Certified bond orders and spin densities of the cation of 1,2,4-triazine in the Hubbard model

The neutral parent is C₃H₃N₃, with the SMILES c1cnncn1. Its six heavy atoms, numbered in that order, have one π orbital each, and the six bonds are 1–2–3–4–5–6 and 1–6. The Hamiltonian is H = −t Σ hᵢⱼ + Σ εᵢnᵢ + U Σ nᵢ↑nᵢ↓, where hᵢⱼ = Σσ (c†ᵢσ cⱼσ + h.c.) hops along a bond. Here t = 1 and U = 4, so energies are in units of t. The site energy εᵢ is −0.5 on nitrogens 3, 4 and 6, and 0 elsewhere.

Consider the lowest state of this finite lattice model with five π electrons and total spin S = Sᶻ = 1/2, or the equal mixture if there are several. We bound its expectation values of 12 local operators X, such as h₃₄, Sᶻ₂, n₂↑n₂↓ and S₃·S₄. A bond's order is ⟨hᵢⱼ⟩/2.

Bounds are rounded outwards (lower ones down, upper ones up, after a tiny safety margin that can shift even round values). Ratios and percentages come from the printed numbers.

The Hückel levels are −2.279, −1.400, −1.115, 0.615, 0.900 and 1.779, so five free electrons leave an open shell, with one in the orbital at −1.115. Atom by atom, the frontier orbital is (0.43, 0.57, 0.22, −0.44, −0.49, −0.10) at −1.115. A Lanczos vector of spin 1/2 over 300 determinants shows that the lowest doublet has ⟨H⟩ ≤ −5.6959, against −4.8402 for the best determinant found, a correlation energy of 0.8557. So that doublet's ⟨X⟩ lies between the least and greatest values over all moments that obey its ceiling on ⟨H⟩, make ⟨A†B⟩ a positive semidefinite matrix, and have ⟨A†Z⟩ = 0 for Z = Σnᵢ − 5 and the total Sᶻ − 1/2 and S⁺. A and B run over 1, cᵢσ, nᵢ, nᵢ↑nᵢ↓, cᵢ↑cᵢ↓ and the spins Sᵢ and the families below, together with adjoints, spin-rotated images and i ↔ j.

level | added | moments | ⟨H⟩ ≥ | room under the ceiling | room/correlation energy | seconds for all X
1 | nᵢ↓cᵢ↑ on the 6 atoms | 303 | −6.4315 | 0.7356 | 86% | 1.6
2 | Sᶻᵢcⱼ↑ + S⁻ᵢcⱼ↓ on the 6 bonds | 621 | −6.0280 | 0.3321 | 39% | 6.3
3 | Sᶻᵢcₖ↑ + S⁻ᵢcₖ↓ on the 6 pairs i, k two bonds apart; c†ⱼ↓cᵢ↑cᵢ↓ on the 6 bonds | 1749 | −5.9311 | 0.2352 | 27% | 70
4 | stationarity conditions, ⟨[H, A†B]⟩ = 0, true of any eigenstate, for A and B of the form cᵢ↑ or nᵢ↓cᵢ↑ | 1815 | −5.9237 | 0.2278 | 27% | 97

Each end of each interval on ⟨X⟩ has its own verified certificate.

X | free electrons | level 1 | level 2 | level 3 | level 4 | trial state
h₁₂ | 0.802 | [−0.11, 1.76] | [0.24, 1.54] | [0.340, 1.459] | [0.434, 1.300] | 0.766
h₁₆ | 1.418 | [−0.16, 1.79] | [0.26, 1.61] | [0.376, 1.544] | [0.484, 1.361] | 1.187
h₂₃ | 1.112 | [−0.15, 1.79] | [0.23, 1.60] | [0.334, 1.521] | [0.480, 1.348] | 0.949
h₃₄ | 1.481 | [−0.17, 1.81] | [0.23, 1.64] | [0.350, 1.577] | [0.428, 1.392] | 1.230
h₄₅ | 0.902 | [−0.14, 1.79] | [0.21, 1.58] | [0.306, 1.499] | [0.422, 1.336] | 0.743
h₃₄ − h₄₅ | 0.579 | [−1.61, 1.60] | [−1.08, 1.17] | [−0.911, 1.048] | [−0.724, 0.815] | 0.487
Sᶻ₂ | 0.165 | [−0.25, 0.47] | [−0.23, 0.42] | [−0.207, 0.389] | [−0.170, 0.339] | 0.218
Sᶻ₆ | 0.005 | [−0.25, 0.48] | [−0.24, 0.42] | [−0.223, 0.382] | [−0.202, 0.348] | −0.048
n₂↑n₂↓ | 0.062 | [−0.01, 0.31] | [−0.001, 0.199] | [−0.001, 0.171] | [0.005, 0.108] | 0.034
n₆↑n₆↓ | 0.326 | [−0.01, 0.37] | [−0.01, 0.27] | [0.000, 0.235] | [0.014, 0.151] | 0.107
S₁·S₂ | −0.038 | [−0.71, 0.71] | [−0.55, 0.15] | [−0.486, 0.111] | [−0.447, 0.098] | −0.059
S₃·S₄ | −0.202 | [−0.73, 0.73] | [−0.61, 0.15] | [−0.566, 0.091] | [−0.517, 0.077] | −0.374

No level proves that bond 3–4 has a higher order than 4–5, that the interaction lowers ⟨n₂↑n₂↓⟩, that the interaction lowers ⟨S₃·S₄⟩ or that the spin density on atom 6 is negative, as in the trial state. Subtracting level 4's intervals of h₃₄ and h₄₅ would give [−0.908, 0.970], 1.22 times as wide as bounding the difference itself. Stationarity narrows the intervals by 9% for S₁·S₂ up to 42% for n₆↑n₆↓.

A worse trial state raises the ceiling. At level 3 the interval for h₄₅ then grows like this:

ceiling raised by | room | interval | width/√room
0 | 0.2352 | [0.306, 1.499] | 2.5
0.2 | 0.4352 | [0.079, 1.660] | 2.4
0.7 | 0.9352 | [−0.323, 1.878] | 2.3
4 | 4.2352 | [−1.771, 2.001] | 1.8

From the first row to the third, the width goes as the room to the power 0.44, near the ½ expected if the least energy at fixed ⟨X⟩ is quadratic in ⟨X⟩.